Relaxation rate of a birth–death process with stimulated and spontaneous emission

A count n = 0, 1, 2, … rises by one at rate b(n) = 0.1n(n − 1) + 0.25(n + 1) (pairwise autocatalysis + stimulated and spontaneous emission) and falls by one at rate d(n) = 0.02n(n − 1)(n − 2) + 2n/(n + 2) (three-body loss + Michaelis–Menten removal). Bound the generator's gap Δ, with no cut-off on n.

Bounds are rounded outwards (lower ones down, upper ones up), and the constant B in Hardy's inequality is rounded up. Percentages come from the printed bounds.

For any observable f, the differences f(n+1) − f(n) decay under a tridiagonal matrix whose row n is −d(n), a(n) = b(n) + d(n+1), −b(n+1). Constants drop out, so its lowest level is Δ. A positive trial vector with successive ratios v(n) gives Chen's Barta-type bound Δ ≥ inf κ(n), κ = a(n) − d(n)/v(n−1) − b(n+1)v(n).
With v = 1, κ = (6n⁴ + 4n³ − 119n² − 281n + 250)/[100(n + 2)(n + 3)], and runs 5/12, −7/60, −0.33, −0.357, −0.235, 3/140, …. Its least value is at n = 3, and gives no bound.

From π(n+1)/π(n) = b(n)/d(n+1), the equilibrium π runs 0.442, 0.166, 0.083, 0.060, 0.053, 0.049, 0.044, 0.036, 0.027, 0.018, 0.011, 0.0060, 0.0030, …, with median 1. Hardy's inequality gives Δ ≥ 1/(4B), where B is the largest product of a tail's probability and the resistance Σ1/(πb) between it and the median. From the unrounded π, the largest on each side are 1/b(0) = 4 for n = 0 and 0.250 × 35.2 for n ≥ 4. So Δ ≥ 1/(4 × 8.8) ≥ 0.0284.

To force κ ≥ x, take p(n) = b(n+1)v(n) from the pivots p(n) = a(n) − x − b(n)d(n)/p(n−1). Long values of b, d and a are shown to five digits, but used unrounded:
n | b | d | a | p at x = 0.109, rounded down | at 0.111, up
0 | 0.25 | 0 | 11/12 | 0.8076 | 0.8057
1 | 0.5 | 2/3 | 1.5 | 0.9782 | 0.9753
2 | 0.95 | 1 | 2.27 | 1.189 | 1.185
3 | 1.6 | 1.32 | 256/75 | 1.528 | 1.521
4 | 2.45 | 136/75 | 711/140 | 2.062 | 2.047
5 | 3.5 | 92/35 | 7.4 | 2.829 | 2.795
6 | 4.75 | 3.9 | 1891/180 | 3.848 | 3.767
7 | 6.2 | 259/45 | 14.52 | 5.137 | 4.937
8 | 7.85 | 8.32 | 19.566 | 6.743 | 6.227
9 | 9.7 | 3222/275 | 773/30 | 8.803 | 7.405
10 | 11.75 | 241/15 | 8643/260 | 11.68 | 7.638
11 | 14 | 1397/65 | 1474/35 | 16.24 | 2.61
12 | 16.45 | 984/35 | 52.503 | 23.91 | −124.8
13 | 19.1 | 2704/75 | 64.53 | – | –
As p(12) ≥ b(13), continue with v = 1. Then κ(13 + j) − 0.109 ≥ (60j⁴ + 3160j³ + 61101j² + 510431j + 1540240)/[1000(j + 15)(j + 16)] ≥ 0, so Δ ≥ 0.109. The pivot −124.8 shows that a finite block has a level at or below 0.111, so Δ ≤ 0.111.

The same two tests, with x optimized:
pivots kept | tail v | Δ ≥ | Δ ≤ | width over the best upper bound | seconds
3 | 1 | none | 0.379 | – | 0.1
5 | 1 | none | 0.204 | – | 0.1
8 | 1 | 0.0540 | 0.127 | 66% | 0.1
11 | 1 | 0.1077 | 0.1121 | 4.0% | 0.1
14 | 1 | 0.109901 | 0.11012 | 0.20% | 0.1
16 | 1 | 0.109970 | 0.109994 | 0.022% | 0.1
19 | 1 | 0.109977 | 0.109978 | <0.001% | 0.1

So 0.109977 ≤ Δ ≤ 0.109978, a width of under 0.001% of the upper bound. Hardy reaches 26% of that bound. The test function n has ⟨b⟩/Var n ≈ 1.80/7.91, about 2.07 times that bound (uncertified).